Raising a 2-RDM bound without knowing the answer: 8 electrons in 8 orbitals of the molecule BCC(=C)C with the three bonds at C4 each 8° out of plane

The molecule C₄H₉B (SMILES BCC(=C)C, with its heavy atoms numbered from the left), with the three bonds at C4 each 8° out of plane. Bond lengths in Å: C2–C3 1.50; C3–C4 1.32; C4–H10, C4–H11 1.08. We keep 8 electrons in 8 localized RHF/6-31G orbitals, and freeze the other 30. Filled in the mean field: 1 = σ(C2–C3), 2 = σ(C4–H10), 3 = σ(C4–H11), 4 = π(C3–C4). Empty: 5 = π*(C3–C4), 6 = σ*(C4–H10), 7 = σ*(C4–H11), 8 = σ*(C2–C3).

H = Σ h_pq E_pq + ½ Σ (pq|rs)(E_pq E_rs − δ_qr E_ps), where E_pq = a_p†a_q + b_p†b_q, and a and b annihilate up and down electrons. Our bounds are for this finite model, defined by these rounded integrals, with h_pq = h_qp, (pq|rs) = (qp|rs) = (rs|pq) and all others zero. Repulsion integrals under 15 were replaced by their mean field. All energies are in millihartree.
h11 = −3058, h22 = −3373, h33 = −3320, h44 = −2991, h55 = −2754, h66 = −2500, h77 = −2462, h88 = −2102, h12 = −30, h13 = 41, h14 = 6, h16 = 20, h17 = 8, h18 = 274, h23 = −141, h24 = 6, h26 = −384, h27 = −29, h28 = −20, h34 = 6, h36 = −61, h37 = −404, h38 = −9, h45 = 177, h56 = 35, h57 = 36, h58 = 2, h67 = 25, h68 = 80, h78 = −71
(11|11) = 695, (11|22) = 247, (11|33) = 221, (11|44) = 355, (11|55) = 413, (11|66) = 245, (11|77) = 227, (11|88) = 643, (22|22) = 687, (22|33) = 403, (22|44) = 381, (22|55) = 378, (22|66) = 642, (22|77) = 414, (22|88) = 247, (33|33) = 687, (33|44) = 381, (33|55) = 378, (33|66) = 414, (33|77) = 643, (33|88) = 228, (44|44) = 450, (44|55) = 462, (44|66) = 381, (44|77) = 381, (44|88) = 358, (55|55) = 507, (55|66) = 380, (55|77) = 380, (55|88) = 419, (66|66) = 649, (66|77) = 425, (66|88) = 246, (77|77) = 649, (77|88) = 233, (88|88) = 644
(14|14) = 15, (15|15) = 23, (18|18) = 155, (23|23) = 16, (24|24) = 21, (25|25) = 22, (26|26) = 159, (27|27) = 21, (34|34) = 21, (35|35) = 22, (36|36) = 21, (37|37) = 159, (45|45) = 137, (56|56) = 16, (57|57) = 16, (58|58) = 23, (67|67) = 22
(11|16) = −20, (11|17) = 29, (11|26) = 25, (11|27) = −16, (11|37) = 35, (11|38) = 19, (11|45) = 112, (11|67) = −17, (22|18) = −28, (22|23) = 17, (22|28) = 20, (22|36) = 31, (22|37) = 97, (22|45) = −106, (33|17) = −19, (33|18) = −37, (33|23) = 17, (33|26) = 97, (33|27) = 30, (33|38) = −29, (33|45) = −106, (44|18) = −73, (44|26) = 77, (44|37) = 77, (44|67) = −17, (55|18) = −95, (55|26) = 82, (55|37) = 82, (55|45) = 26, (55|67) = −16, (66|18) = −30, (66|28) = 17, (66|36) = 23, (66|37) = 104, (66|45) = −104, (77|17) = −19, (77|18) = −37, (77|26) = 104, (77|27) = 23, (77|38) = −26, (77|45) = −104, (88|16) = −17, (88|17) = 26, (88|26) = 29, (88|27) = −15, (88|37) = 36, (88|38) = 18, (88|45) = 111, (88|67) = −18
(14|15) = 18, (14|58) = −17, (15|48) = −15, (15|58) = −22, (18|45) = −40, (23|27) = 15, (23|36) = 16, (24|25) = −20, (24|56) = −15, (25|56) = 16, (26|37) = 41, (26|45) = −36, (27|67) = 18, (34|35) = −20, (34|57) = −15, (35|57) = 16, (36|67) = 18, (37|45) = −36, (48|58) = 15

We want a good lower bound on the energy E of the lowest singlet, and will compare with a trial state only at the end. The variational 2-RDM (two-electron reduced density matrix) lower bound, or bootstrap, is a semidefinite program. Its unknowns are the one- and two-body moments (expectation values), and it minimizes ⟨H⟩ under conditions that the true state meets. The moments that it finds, the minimizer, need not be those of any state. They can be taken real, and averaged over spin rotations. We start with the sum rules ⟨N⟩ = 8, ⟨E_pq N⟩ = 8⟨E_pq⟩ and ⟨S²⟩ = 0, and with ⟨O†O⟩ ≥ 0 for every O that removes two electrons (the P condition), adds two (Q) or moves one (G). At each step we try further conditions, going on to larger ones, up to a limit, if none gains much. We shortlist them by their results, and from that list keep the cheapest that gains at least two thirds as much as the best.

For orbital 1, say, α1 = a1†a1, β1 = b1†b1, α1′ = 1 − α1, n1 = E11, m1 = 2 − n1, S1 is its spin, and z1, s1 and d1 project on zero, single and double occupation. Numbers are computed in floating point unless they are called proved. Proved bounds are rounded outwards. Unproved energies and gains can be off by 1 in their last digit, as we round them so that they add up. Working uses the printed numbers, an expectation value given without working uses the unrounded moments, and a 0 may be a small number rounded.

Step 1. P, Q and G give −15240.553. We show a few of the moments, rounded, in units of 10⁻⁴.
moment | meaning | minimizer
n5 | electrons in π*(C3–C4) | 728
m4 | holes in π(C3–C4) | 724
m3 | holes in σ(C4–H11) | 202
m4n5 | holes in π(C3–C4) times electrons in π*(C3–C4) | 1419
m2n6 | holes in σ(C4–H10) times electrons in σ*(C4–H10) | 379
m3n7 | holes in σ(C4–H11) times electrons in σ*(C4–H11) | 378
S4·S5 | spin correlation of π(C3–C4) and π*(C3–C4) | −18
S3·S7 | spin correlation of σ(C4–H11) and σ*(C4–H11) | −12
S2·S6 | spin correlation of σ(C4–H10) and σ*(C4–H10) | −12
E54² | a pair from π(C3–C4) to π*(C3–C4) | −3562
E62² | a pair from σ(C4–H10) to σ*(C4–H10) | −1791
E73² | a pair from σ(C4–H11) to σ*(C4–H11) | −1788

Erdahl's T1 condition is ⟨O†O + OO†⟩ ≥ 0 for any sum O of products of three annihilators. The three-body terms cancel. T2 is like T1, but for products of a creator followed by two annihilators. The negative eigenvalues of the whole T1 matrix, over spin orbitals, add up to −1720 in those units, with most weight on products of the orbitals 158 (6%), 347 (5%), 246 (4%) and 456 (4%). Those of T2 add up to −9387, led by 5†45 (3%), 4†45 (3%), 4†18 (2%) and 8†45 (2%).

To find the numbered tests, we scan thousands of simple inequalities at the minimizer, and pick a few that it breaks, favouring short ones with a large estimated gain.

(1) The spin of π*(C3–C4) can couple to σ(C2–C3) only while that holds one electron, and S1·S5 is −¾ in a singlet and ¼ in a triplet. So S1·S5 ≤ ¼ s1.
⟨¼ s1 − S1·S5⟩ = ¼(6) − 6 = −4.5, which is impossible.

(2) An odd number of electrons in π(C3–C4) leaves a net spin. With Y = m4 − 1 and T = 2 S1 + S4, Y + 2Tz is odd, so its square is at least 1, and averaging over rotations gives 3Y² + 4T² ≥ 3.
⟨Y²⟩ = ⟨1 − m4 + 2 z4⟩ = 10000 − 724 + 2(347) = 9970
⟨T²⟩ = ⟨3 s1 + ¾ s4 + 4 S1·S4⟩ = 3(6) + ¾(29) + 4(−8) = 7.75
⟨3Y² + 4T² − 3⟩ = 3(9970) + 4(7.75) − 30000 = −59, which is impossible.

T2′ extends T2 by letting each of its two squares add its own single annihilators, on any of the same orbitals, to O. Braces limit O to some orbitals. Three sets in braces give the orbitals for each of O's three factors. We can ask that a few orbitals have a positive reduced density matrix, with only the electron numbers and spins that the other orbitals can complete. Its higher moments are new unknowns, shared with any other condition on those orbitals.
A condition's cost is its number of Lagrange multipliers: one for an equation or inequality, and r(r + 1)/2 for each spin block with r rows, which makes 6304 for P, Q and G. Its least eigenvalue is that of its matrix at the current minimizer, in the moments' units, with a row for each distinct product of operators. Its gain is the rise in the bound when we add it and solve again. A density matrix has a row for each allowed state. Higher moments are chosen to make the least eigenvalue as large as possible, even where kept conditions share them.
To search for good orbitals for a type of condition, we estimate the gains of many choices, solve with up to three of the most promising, and list the best. Other candidates may just take the orbitals of a numbered test. In all we solve with 11 conditions, and list 7.
condition | cost | least eigenvalue | gain
density matrix of {1,4} | 15 | −0.61 | 0.059
density matrix of {1,5} | 15 | −2.5 | 0.077
T1 on {1,5,8} | 37 | −12 | 0.415
density matrix of {1,5,8} | 105 | −0.96 | 1.021
T2 on {2,6}†{2,6}{4,5} | 172 | −38 | 0.276
density matrices of {1,4,5}, {1,4,8} and {1,5,8} | 315 | −1.8 | 1.283
T2′ on {3,7}†{3,7}{1,4,5} | 673 | −41 | 0.271
We keep the density matrix of {1,5,8}, and the bound rises to −15239.532.

Step 2. From here on we mostly pick moments that have changed a lot, or that a test below depends on.
moment | meaning | last minimizer | minimizer
m1 | holes in σ(C2–C3) | 171 | 168
m1m2 | holes in σ(C2–C3) times holes in σ(C4–H10) | 62 | 33
m1n5 | holes in σ(C2–C3) times electrons in π*(C3–C4) | 132 | 83
S1·S4 | spin correlation of σ(C2–C3) and π(C3–C4) | −8 | −6
E54 | an electron from π(C3–C4) to π*(C3–C4) | 186 | 191

The negative eigenvalues of T1 add up to −1714, led by 458 (5%), 456 (4%), 148 (4%) and 246 (4%). Those of T2 add up to −8810, led by 4†45 (2%), 5†45 (2%), 2†45 (2%) and 3†45 (2%).

(3) This tests the amplitude for moving two electrons from σ(C2–C3) and π*(C3–C4) to π(C3–C4) and σ*(C2–C3) with the T2 operators u = E41a8, v = E48a1 and w = E58a8, writing (u,v) for ⟨u†v + vu†⟩.
(u,u) = ⟨m1 − ½ m1m4 − ½ m1n8 + ½ m4n8 − 2 S1·S4⟩ = 168 − ½(100) − ½(313) + ½(98) − 2(−6) = 22.5
(v,v) = ⟨m1 − ½ m1m4 − ½ m1n8 + ½ m4n8 − 2 S4·S8⟩ = 168 − ½(100) − ½(313) + ½(98) − 2(7) = −3.5, which is already impossible
(w,w) = ⟨½ n5 + d8 − ½ n5n8⟩ = ½(728) + 76 − ½(75) = 402.5
(u,v) = ⟨−½ m1 + ¼ m1m4 + ¼ m1n8 − ¼ m4n8 + S1·S4 − S1·S8 + S4·S8⟩ = −½(168) + ¼(100) + ¼(313) − ¼(98) + (−6) − (−3) + 7 = −1.25
(u,w) = ⟨½ E41E85⟩ = ½(284) = 142
(v,w) = ⟨−½ E41E85 − ½ E81E45⟩ = −½(284) − ½(−169) = −57.5
For O = 3u − v − w, (O,O) = 9(22.5) + (−3.5) + 402.5 − 6(−1.25) − 6(142) + 2(−57.5) = −358, which is impossible.

(4) This tests the amplitude for moving two electrons from σ(C2–C3) and π*(C3–C4) to π(C3–C4) and σ*(C2–C3) with the T2 operators u = b1†a1a8 and v = b4†a1a5.
(u,u) = ⟨α1β1′α8 + α1′β1α8′⟩ = ⟨½ m1 − z1 + ⅔ S1·S8⟩ = ½(168) − 79 + ⅔(−3) = 3
(v,v) = ⟨α1β4′α5 + α1′β4α5′⟩ = ⟨½ m1 − ¼ m1m4 − ¼ m1n5 + ¼ m4n5 + ⅓ S1·S4 + ⅓ S1·S5 + ⅓ S4·S5⟩ = ½(168) − ¼(100) − ¼(83) + ¼(1413) + ⅓(−6) + ⅓(2) + ⅓(−20) = 383.5
(u,v) = ⟨−a8†b4†b1a5⟩ = ⟨−⅓ E41E85 − ⅙ E81E45⟩ = −⅓(284) − ⅙(−169) = −66.5
For O = 7u + v, (O,O) = 49(3) + 383.5 + 14(−66.5) = −400.5, which is impossible.

Doublet or quartet limits O to that spin.
We solve with 14 conditions, and list 9.
condition | cost | least eigenvalue | gain
(4) alone | 1 | – | 0.307
(3) alone | 1 | – | 0.252
(3) with any coefficients | 6 | −37 | 0.279
density matrix of {2,3,7} | 105 | −0.86 | 0.347
T2′ on {2,6}†{2}{4,5} | 146 | −38 | 0.212
density matrices of {1,4,5}, {1,4,8} and {1,5,8} | 315 | −0.86 | 0.262
quartet T1 on {1,2,4,5,6,7,8} | 630 | −11 | 0.152
T1 on {1,3,4,5,8} | 875 | −23 | 0.940
T1 on {2,3}{2,3,4,5}{3,5,6,7} | 885 | −28 | 0.861
We keep T1 on {1,3,4,5,8}, and the bound rises to −15238.592.

Step 3.
moment | meaning | last minimizer | minimizer
m3 | holes in σ(C4–H11) | 205 | 200
m1m4 | holes in σ(C2–C3) times holes in π(C3–C4) | 100 | 41
m4n8 | holes in π(C3–C4) times electrons in σ*(C2–C3) | 98 | 38
S3·S4 | spin correlation of σ(C4–H11) and π(C3–C4) | 4 | 7
E52² | a pair from σ(C4–H10) to π*(C3–C4) | −507 | −574

The negative eigenvalues of T1 add up to −1410, led by 347 (5%), 246 (5%), 456 (4%) and 357 (4%). Those of T2 add up to −7175, led by 5†45 (2%), 4†45 (2%), 4†26 (2%) and 5†26 (2%).

(5) This tests the amplitude for moving two electrons from σ(C4–H11) and π*(C3–C4) to π(C3–C4) and σ*(C4–H11) with the T2 operators u = E43a7, v = E53a7, w = E57a7 and x = E75a7.
(u,u) = ⟨m3 − ½ m3m4 − ½ m3n7 + ½ m4n7 − 2 S3·S4⟩ = 1
(v,v) = ⟨n7 + ½ m3n5 − ½ m3n7 − ½ n5n7 − 2 S3·S5⟩ = 18
(w,w) = ⟨½ n5 + d7 − ½ n5n7⟩ = 380
(x,x) = ⟨n7 − d7 − 2 S5·S7⟩ = 109
(u,v) = ⟨−½ E54n7 + E53E34⟩ = 14
(u,w) = ⟨½ E43E75⟩ = 128
(u,x) = ⟨E34E75⟩ = 15
(v,w) = ⟨½ E73n7 + ½ E53E75⟩ = −6
(v,x) = ⟨E53E57⟩ = −3
(w,x) = ⟨½ E75²⟩ = −3
For O = 6u − 2v − 2w − x, (O,O) = 36(1) + 4(18) + 4(380) + 109 − 24(14) − 24(128) − 12(15) + 8(−6) + 4(−3) + 4(−3) = −1923, which is impossible.

(6) This tests the amplitude for moving two electrons from σ(C4–H11) and π*(C3–C4) to π(C3–C4) and σ*(C4–H11) with the T2′ operators u = b3†a3b4, v = b7†a3b5, w = a7†a3a5 and x = α3′a4.
(u,u) = ⟨α3β3′β4 + α3′β3β4′⟩ = ⟨½ m3 − z3 − ⅔ S3·S4⟩ = 5
(v,v) = ⟨α3β5β7′ + α3′β5′β7⟩ = ⟨½ n5 − ¼ m3n5 + ¼ m3n7 − ¼ n5n7 − ⅓ S3·S5 + ⅓ S3·S7 − ⅓ S5·S7⟩ = 380
(w,w) = ⟨α3α5α7′ + α3′α5′α7⟩ = ⟨½ n5 − ¼ m3n5 + ¼ m3n7 − ¼ n5n7 + ⅓ S3·S5 − ⅓ S3·S7 − ⅓ S5·S7⟩ = 388
(x,x) = ⟨α3′α4 + α3′α4′⟩ = ⟨½ m3⟩ = 100
(u,v) = ⟨b4†b7†b5b3⟩ = ⟨⅙ E43E75 − ⅙ E73E45⟩ = 81
(u,w) = ⟨a7†b4†b3a5⟩ = ⟨⅓ E43E75 + ⅙ E73E45⟩ = 48
(u,x) = ⟨−a3†b4†b3a4⟩ = ⟨⅔ S3·S4⟩ = 5
(v,w) = ⟨a5†b7†b5a7⟩ = ⟨−⅔ S5·S7⟩ = −1
(v,x) = ⟨−a4†b7†b5a3⟩ = ⟨−⅓ E43E75 − ⅙ E73E45⟩ = −48
(w,x) = ⟨−a4†a7†a5a3⟩ = ⟨−⅙ E43E75 + ⅙ E73E45⟩ = −81
For O = 8u − 2v − w − x, (O,O) = 64(5) + 4(380) + 388 + 100 − 32(81) − 16(48) − 16(5) + 4(−1) + 4(−48) + 2(−81) = −1470, which is impossible.

We solve with 13 conditions, and list 9.
condition | cost | least eigenvalue | gain
(5) with any coefficients | 10 | −44 | 0.114
T2 on {4,5,7}†{7}{3,5,7} | 141 | −25 | 0.155
T2′ on {3,7}†{3}{4,5} | 146 | −37 | 0.174
T1 on {2,4,5,6} | 220 | −31 | 0.543
density matrices of {2,3,6}, {2,3,7} and {3,6,7} | 315 | −1.1 | 0.523
T2′ on {3,7}†{4,5}{3,4,5} | 321 | −38 | 0.195
T2 on {2,4,6}†{4,5}{2,4,5} | 345 | −35 | 0.244
quartet T1 on {1,2,4,5,6,7,8} | 630 | −9.2 | 0.114
T1 on {2,3}{2,3,4,5}{3,5,6,7} | 885 | −27 | 0.821
We keep T1 on {2,3}{2,3,4,5}{3,5,6,7}, and the bound rises to −15237.771.

Step 4.
moment | meaning | last minimizer | minimizer
m2 | holes in σ(C4–H10) | 205 | 199
n5n6 | electrons in π*(C3–C4) times electrons in σ*(C4–H10) | 126 | 153
S2·S4 | spin correlation of σ(C4–H10) and π(C3–C4) | 7 | −10
S4·S6 | spin correlation of π(C3–C4) and σ*(C4–H10) | −10 | 6
E32 | an electron from σ(C4–H10) to σ(C4–H11) | 27 | 37

The negative eigenvalues of T1 add up to −1151, led by 148 (6%), 456 (4%), 128 (4%) and 256 (4%). Those of T2 add up to −5598, led by 5†45 (3%), 4†45 (2%), 5†46 (2%) and 4†26 (2%).

(7) This tests the amplitude for moving two electrons from σ(C4–H10) and π*(C3–C4) to π(C3–C4) and σ*(C4–H10) with the T2′ operators u = E56a2, v = E42a2, w = E58a2 and x = m4a2.
(u,u) = ⟨n6 + ½ m2n5 − ½ m2n6 − ½ n5n6 − 2 S5·S6⟩ = 27
(v,v) = ⟨½ m4 + z2 − ½ m2m4⟩ = 354
(w,w) = ⟨n8 + ½ m2n5 − ½ m2n8 − ½ n5n8 − 2 S5·S8⟩ = 213
(x,x) = ⟨m4 + 2 z4⟩ = 1346
(u,v) = ⟨½ E42E65⟩ = 111
(u,w) = ⟨E86 − ½ E86m2 + E56E85⟩ = −36
(u,x) = ⟨E65m4⟩ = −58
(v,w) = ⟨½ E42E85⟩ = −22
(v,x) = ⟨½ m4E42 + ½ E42m2⟩ = −8
(w,x) = ⟨E85m4⟩ = −4
For O = 19u − 6v + 2w + x, (O,O) = 361(27) + 36(354) + 4(213) + 1346 − 228(111) + 76(−36) + 38(−58) − 24(−22) − 12(−8) + 4(−4) = −4951, which is impossible.

(8) This tests the amplitude for moving two electrons from σ(C4–H10) and π*(C3–C4) to π(C3–C4) and σ*(C4–H10) with the T2 operators u = b2†a2a6 and v = b4†a2a5.
(u,u) = ⟨α2β2′α6 + α2′β2α6′⟩ = ⟨½ m2 − z2 + ⅔ S2·S6⟩ = ½(199) − 87 + ⅔(−16) ≈ 1.8
(v,v) = ⟨α2β4′α5 + α2′β4α5′⟩ = ⟨½ m2 − ¼ m2m4 − ¼ m2n5 + ¼ m4n5 + ⅓ S2·S4 + ⅓ S2·S5 + ⅓ S4·S5⟩ = ½(199) − ¼(167) − ¼(163) + ¼(1348) + ⅓(−10) + ⅓(2) + ⅓(−23) ≈ 344
(u,v) = ⟨−a6†b4†b2a5⟩ = ⟨−⅓ E42E65 − ⅙ E62E45⟩ = −⅓(222) − ⅙(−226) ≈ −36
For O = 11u + v, (O,O) = 121(1.8) + 344 + 22(−36) ≈ −230, which is impossible.

We solve with 18 conditions, and list 12. From a long list like this one we also drop some at random, but never the best of all.
condition | cost | least eigenvalue | gain
(8) alone | 1 | – | 0.023
(7) with any coefficients | 10 | −13 | 0.013
T1 on {2,4,5,6} | 220 | −21 | 0.230
T2′ on {4,5}†{2}{2,4,6,8} | 321 | −7.4 | 0.017
density matrices of {2,4,5}, {2,4,6}, {2,5,6} and {4,5,6} | 420 | −2.1 | 0.171
quartet T1 on {1,2,3,5,6,7,8} | 630 | −8.9 | 0.157
T1 on {2,3,4,5,6} | 875 | −22 | 0.399
density matrix of {2,4,5,6} | 945 | −0.82 | 0.328
density matrix of {2,3,5,6} | 945 | −0.23 | 0.368
T1 on {1,2,4,6}{1,2,4,5,7}{1,4,5,6,7} | 2556 | −24 | 0.389
T1 on {2,3,4,5,6,7} | 2695 | −23 | 0.951
T2 on {2,4,5,6,7}†{2,4,5,6}{2,4,5,6} | 3705 | −31 | 0.267
We keep T1 on {2,3,4,5,6,7}, and the bound rises to −15236.820.

Step 5.
moment | meaning | last minimizer | minimizer
n6 | electrons in σ*(C4–H10) | 196 | 190
m2m4 | holes in σ(C4–H10) times holes in π(C3–C4) | 167 | 52
m2n5 | holes in σ(C4–H10) times electrons in π*(C3–C4) | 163 | 54
m2n8 | holes in σ(C4–H10) times electrons in σ*(C2–C3) | 68 | 33
E51² | a pair from σ(C2–C3) to π*(C3–C4) | −311 | −339

The negative eigenvalues of T1 add up to −528, led by 378 (8%), 126 (8%), 148 (6%) and 158 (6%). Those of T2 add up to −2282, led by 8†18 (3%), 5†45 (3%), 5†18 (3%) and 1†37 (2%).

(9) This tests the amplitude for moving an electron from σ*(C4–H10) to σ*(C2–C3) with the T2 operators u = b8†a2a6, v = b8†a2a8 and w = b6†a1a6.
(u,u) = ⟨α2α6β8′ + α2′α6′β8⟩ = ⟨½ n6 − ¼ m2n6 + ¼ m2n8 − ¼ n6n8 + ⅓ S2·S6 + ⅓ S2·S8 + ⅓ S6·S8⟩ = ½(190) − ¼(344) + ¼(33) − ¼(48) + ⅓(−17) + ⅓(−2) + ⅓(1) = −0.75, which is already impossible
(v,v) = ⟨α2α8β8′ + α2′α8′β8⟩ = ⟨½ n8 − d8 + ⅔ S2·S8⟩ = ½(155) − 66 + ⅔(−2) ≈ 10.2
(w,w) = ⟨α1α6β6′ + α1′α6′β6⟩ = ⟨½ n6 − d6 + ⅔ S1·S6⟩ = ½(190) − 81 + ⅔(−2) ≈ 12.7
(u,v) = ⟨a8†a6 − a8†a6α2′ − a8†a6β8⟩ = ⟨½ E86 − ½ E86n8 − ⅙ E86m2 − ⅙ E82E26⟩ = ½(−32) − ½(−3) − ⅙(−18) − ⅙(−11) ≈ −9.7
(u,w) = ⟨−a1†b8†b6a2⟩ = ⟨−⅓ E12E86 − ⅙ E82E16⟩ = −⅓(−10) − ⅙(−9) ≈ 4.8
(v,w) = 0
For O = 4u + 2v − w, (O,O) = 16(−0.75) + 4(10.2) + 12.7 + 16(−9.7) − 8(4.8) − 4(0) ≈ −152, which is impossible.

The Brillouin conditions are ⟨[H, E_pq]⟩ = 0, which holds in any eigenstate.
We solve with 12 conditions, and list 8.
condition | cost | least eigenvalue | gain
Brillouin conditions | 28 | – | 0.006
density matrices of {1,3,7,8} and {1,4,5,8} | 1890 | −0.67 | 0.344
T2 on {1,2,6,8} | 2380 | −9.8 | 0.062
T1 on {1,6,7}{2,3,4,8}{1,2,3,4,5} | 4746 | −12 | 0.252
T2′ on {1,3,7,8}†{1,3,8}{1,6,7,8} | 4761 | −15 | 0.117
T1 on {1,2,3,5,6,7,8} | 6958 | −14 | 0.406
T2′ on {1,2,3,6,7,8}†{1,6,8}{1,2,7,8} | 10263 | −14 | 0.170
all of T1 | 15792 | −15 | 0.693
We keep all of T1, and the bound rises to −15236.127.

Step 6.
moment | meaning | last minimizer | minimizer
m1m3 | holes in σ(C2–C3) times holes in σ(C4–H11) | 105 | 79
m2n8 | holes in σ(C4–H10) times electrons in σ*(C2–C3) | 33 | 56
S1·S7 | spin correlation of σ(C2–C3) and σ*(C4–H11) | −5 | 1
E41² | a pair from σ(C2–C3) to π(C3–C4) | 55 | 38
E42² | a pair from σ(C4–H10) to π(C3–C4) | 46 | 37

The whole T1 matrix has hardly any negative part. The negative eigenvalues of T2 add up to −398, led by 8†18 (6%), 7†37 (6%), 5†45 (6%) and 4†45 (5%).

condition | cost | least eigenvalue | gain
quartet T1 | 1596 | 0 | 0.000
density matrices of {1,4,5,8} and {2,4,5,6} | 1890 | −0.04 | 0.047
T1 on {1,2,3,5,6,7,8} | 6958 | 0.02 | 0.000
T2 on {1,2,3,4,5,6,7}†{2,3,4,5,6,7}{2,3,4,5,6,7} | 37443 | −3.2 | 0.134
The last addition has cut the gain of T1 on {1,2,3,5,6,7,8} from 0.406 to 0.000. We keep T2 on {1,2,3,4,5,6,7}†{2,3,4,5,6,7}{2,3,4,5,6,7}, and the bound rises to −15235.993.

We stop here, as the conditions' gains have become small next to their total so far.

How much is still missing? The bound has risen by 4.560, while the sum of T2's negative eigenvalues, in units of 10⁻⁴, has gone from −9387 to −292. But that sum can't see what T2 itself misses, so a small one doesn't mean a small gap. To know, we need an upper bound.
A configuration lists the number of electrons in each orbital. The upper bound comes from a trial state, here the lowest singlet eigenvector, at −15235.286. Its main configurations, with their weights rounded down, are 22220000 94.1%, 22202000 2.9%, 20220200 0.71%, 22020020 0.71%, 02220002 0.59%, 12211001 0.18%. So the gap was 5.267 and is now 0.707, with 87% of it closed.

These six additions cost 57795. Leaving out each addition in turn would lose 0.000, 0.000, 0.000, 0.000, 0.556 and 0.134. So T1 on {2,3,4,5,6,7}, for one, could now be dropped. For comparison, P, Q and G would leave 0.842 with all of T1 at a cost of 15792, or 0.080 with all of T2′ at a cost of 164856.

For the conditions that we kept, the Lagrange multipliers write H as a constant plus terms with nonnegative expectation values (a sum-of-squares certificate, too long to print). Rounding them and the trial state, checking in exact arithmetic and rounding the result outwards proves −15235.994 ≤ E ≤ −15235.286.
Evaluating the certificate in the trial state shows where the remaining gap is, rounded so as to add up: 0.019 in P, 0.005 in Q, 0.432 in G, 0.153 in all of T1 and 0.098 in T2 on {1,2,3,4,5,6,7}†{2,3,4,5,6,7}{2,3,4,5,6,7}. The other conditions have under 0.001 each.